Temple and Schur bounds for Ni₅ as a square pyramid

All 5 sites are Ni²⁺ (s = 1). H = Σ J Sᵢ·Sⱼ over 8 bonds (model values, cm⁻¹):
J = −9 on 2–3
J = −8 on 1–2, 1–4, 3–4
J = 4 on 1–5, 2–5, 3–5
J = 3 on 4–5
Bound E(S), the lowest energy of total spin S, and find the ground state's spin.

Bounds are rounded outwards (lower ones down, upper ones up), and the squared elements w and the terms of Schur's sum are rounded up. Errors and differences come from the printed numbers.

With S(…) summing spins, H is H₀ = −8 S(1,3)·S(2,4) + 4 S(1,2,3,4)·S₅ plus V = −S₂·S₃ − S₄·S₅. If S(1,3), S(2,4) and S(1,2,3,4) have spins a, b and c, H₀ has Kambe's levels ε = 4 a(a+1) + 4 b(b+1) − 6 c(c+1) + 2 S(S+1) − 4. Piece by piece,
  −S₂·S₃ ≥ −1×1 = −1
  −S₄·S₅ ≥ −1×1 = −1
So V ≥ −1 − 1 = −2.

By Weyl, a sector's nth level is at least its nth ε − 2; ρ is this bound for n = 2. Its first Kambe state has ⟨H⟩ = η ≥ E, where each bond of V adds J × projection factors × the dot product of the groups it joins. V's squared elements w to other states follow from 6j symbols, and only nonzero ones are listed. Temple gives E ≥ η − Σw/(ρ − η) if η < ρ. The Schur complement gives E ≥ L if L < ρ and Σ w/(ε − 2 − L) ≤ η − L.

S = 3, 10 multiplets: (a, b, c) = (2, 2, 4) at ε = −52, (1, 2, 3) at −20, (2, 1, 3) at −20, (2, 2, 3) at −4, …
  η = −52 − 1×(1/2)×(1/2)×4 − 1×(1/4)×(−5) = −51.75, and ρ = −22.
  To (2, 1, 3) at −20: w < 0.48215
  To (2, 2, 3) at −4: w < 0.24108
  Temple: E ≥ −51.75 − 0.72323/29.75 ≥ −51.7744.
  Schur: L = −51.77147 works, as 0.48215/29.77147 + 0.24108/45.77147 ≤ 0.016196 + 0.005268 = 0.021464 ≤ 0.02147.

S = 4, 4 multiplets: (a, b, c) = (2, 2, 4) at ε = −36, (1, 2, 3) at −4, (2, 1, 3) at −4, (2, 2, 3) at 12.
  η = −36 − 1×(1/2)×(1/2)×4 − 1×(1/4)×(−1) = −36.75, and ρ = −6.
  To (2, 1, 3) at −4: w = 5/8 = 0.625
  To (2, 2, 3) at 12: w = 5/16 = 0.3125
  Temple: E ≥ −36.75 − 0.9375/30.75 ≥ −36.7805.
  Schur: L = −36.777 works, as 0.625/30.777 + 0.3125/46.777 ≤ 0.02031 + 0.00669 = 0.027 ≤ 0.027.

Diagonalization certifies −51.7707515 ≤ E(3) ≤ −51.7707514. Errors from that upper end, relative to η − E ≈ −51.75 + 51.7707514 = 0.0207514, with Schur and Ritz keeping the lowest Kambe states exactly:
  Weyl: ≥ −54 (10743%)
  Temple: ≥ −51.7744 (18%)
  1 state: ≥ −51.77147 (3.5%), ≤ −51.75 (100%)
  3 states: ≥ −51.77102 (1.3%), ≤ −51.7653 (26%)
  5 states: ≥ −51.7707518 (<0.01%), ≤ −51.770739 (0.060%)

For other spins Weyl gives E(2) ≥ −34 from (1, 2, 3), E(1) ≥ −22 from (1, 1, 2), E(5) ≥ −18 from (2, 2, 4), and no less for the rest. So S = 3 is lowest, by between −36.777 + 51.7707514 = 14.9937514 and −36.75 + 51.7707515 = 15.0207515 cm⁻¹.